Moment hierarchy for a compass–Heisenberg-type model on an eight-coordinated cubic net, K = −1, J = 0.3

Spins 1/2 with Pauli matrices σ = (X, Y, Z) sit on an infinite eight-coordinated cubic net. Its 3D cell has six sites (A1 to A6), and A2(0,1,0) is A2 shifted by (0,1,0) cells. Each cell's 24 bonds are equivalent, with K = −1: x-bonds A1–A2(0,1,0), A1–A3(1,0,0), A1–A4(1,0,1), A1–A5(0,1,0), A2–A3(0,0,1), A2–A5, A2–A6(1,1,1), A3–A4(0,0,1), A3–A6(1,1,0), A4–A5, A4–A6, A5–A6; y-bonds A1–A2, A1–A3, A1–A4(1,1,1), A1–A5(1,1,0), A2–A3, A2–A5(0,0,1), A2–A6(1,0,1), A3–A4, A3–A6(0,1,0), A4–A5(0,0,−1), A4–A6(0,1,0), A5–A6(1,0,0).
H = Σ K σᵞᵢσᵞⱼ + J Σ σᵢ·σⱼ counts each bond once, with J = 0.3. Here γ is the bond's own axis. Bound the ground-state energy per site, e.

Bounds and proved ranges are rounded outwards (lower ends down, upper ends up). Gaps and percentages come from the printed numbers.

Let k be the mean of ⟨σᵞσᵞ⟩ over the bonds and c that of ⟨σ·σ⟩ over the bonds. Then e = −4k + 1.2 c. A symmetry that permutes the bonds' axes permutes X, Y and Z with them, by a rotation that includes time reversal if the permutation is odd. One bond is diagonal in Bell states, with levels 0.1, 1.3, −0.7, −0.7. Term by term, e ≥ −4 × 0.7 = −2.8000.

Any state bounds e from above. These repeat a unit along the given cell vectors, perhaps with commuting or disjoint gates on top, so that interval arithmetic can evaluate them on the infinite lattice.
optimized unit | repeated by | e ≤
24 unentangled spins | (1,1,1) (1,1,−1) (1,−1,1) | −1.6222
24 spins with 96 commuting gates exp(−iθSᶻSᶻ), one a bond, in local axes | (1,1,1) (1,1,−1) (1,−1,1) | −1.6779
one 16-site and one 8-site cluster | (1,1,−1) (1,0,1) (1,−1,−1) | −1.6454
one 16-site and one 8-site cluster joined by three 4-site and four 3-site gates | (1,0,1) (1,0,−1) (0,2,0) | −1.6724

The matrix ⟨P†Q⟩ over any list of operators is positive semidefinite in every state. A ground state averaged over symmetries keeps its energy, so entries can be equated under translations and 48 point operations, and many vanish or coincide by spin symmetries and time reversal. Optimizing over the remaining entries, or moments, is a semidefinite program, whose dual certificate is verified in interval arithmetic. The list is centred on A1, with 1 included, and reach is the sum of an operator's sites' distances from the centre, in bonds. For example, with A1, A2(0,1,0), A2, A3(1,0,0) as sites 0 to 3, the matrix's real part includes
P \ Q | X₀ | X₁ | X₂ | iZ₀Y₂ | iZ₀Y₃
X₀ | 1 | k | ⟨X₀X₂⟩ | k | ⟨X₀X₂⟩
X₁ | k | 1 | ⟨X₁X₂⟩ | 0 | 0
X₂ | ⟨X₀X₂⟩ | ⟨X₁X₂⟩ | 1 | −⟨Z₀Z₂⟩ | 0
iZ₀Y₂ | k | 0 | −⟨Z₀Z₂⟩ | 1 | ⟨Y₂Y₃⟩
iZ₀Y₃ | ⟨X₀X₂⟩ | 0 | 0 | ⟨Y₂Y₃⟩ | 1

rung | operators added (how many) | moments | e ≥ | relative gap to −1.6779 | uncertified k, c | seconds
1 | X, Y, Z to reach 1 (27); H's own bond strings to reach 1 (24) | 15 | −2.0159 | 20% | 0.63, 0.41 | <0.1
2 | X, Y, Z to reach 4 (741); H's own bond strings to reach 3 (180) | 1160 | −1.9690 | 17% | 0.64, 0.48 | 3
3 | other Pauli strings on bonds to reach 2 (72) | 1209 | −1.7749 | 5.8% | 0.55, 0.34 | 4
4 | H's own bond strings to reach 4 (312); other Pauli strings on bonds to reach 4 (624) | 3594 | −1.7693 | 5.4% | 0.54, 0.34 | 29

Starting from rung 3's −1.7749, each group of operators is either dropped or extended by one shell, and the extensions' gains were used to choose rung 4:
operators | e ≥ if dropped | next reach (how many) | moments | e ≥ if extended
X, Y, Z | −1.9690 | not run | – | –
H's own bond strings | −1.7750 | 4 (312) | 1830 | −1.7749
other Pauli strings on bonds | −1.9690 | 3 (360) | 2148 | −1.7703
Of the extensions that were run, that of other Pauli strings on bonds gains most, 0.0046 or 4.7% of that rung's gap.

Rung 4 raises the −2.8000 found by hand to −1.7693, with a separate certificate that isn't printed. So −1.7693 ≤ e ≤ −1.6779, which is 0.0557 to 0.1471 below the unentangled state's −1.6222. Diagonalizing 12 sites with periods (1,1,0) (1,0,1) (0,1,1) gives an uncertified −1.0830, which the upper bound rules out for the infinite lattice. Minimizing and maximizing a mean under rung 3 and e ≤ −1.6779 bounds it too.
symmetry-averaged mean | rung 4, uncertified | best trial state | proved range
k | 0.544 | 0.529 | 0.489 to 0.563
c | 0.338 | 0.366 | 0.234 to 0.476

At other values of J, rung 3 and a state with commuting gates, its repeating unit and angles chosen afresh for each row, give these bounds, beside the rung's uncertified means:
J | e ≥ | e ≤ | relative gap | k | c
−0.3 | −3.3649 | −3.2931 | 2.2% | 0.55 | 0.97
−0.1 | −2.5945 | −2.5195 | 3.0% | 0.55 | 0.94
0.1 | −2.0754 | −1.9812 | 4.8% | 0.56 | 0.41
0.5 | −1.5141 | −1.4210 | 6.6% | 0.53 | 0.30
0.7 | −1.4213 | −1.3212 | 7.6% | −0.12 | −0.67
1.1 | −2.6461 | −2.0694 | 28% | −0.22 | −0.80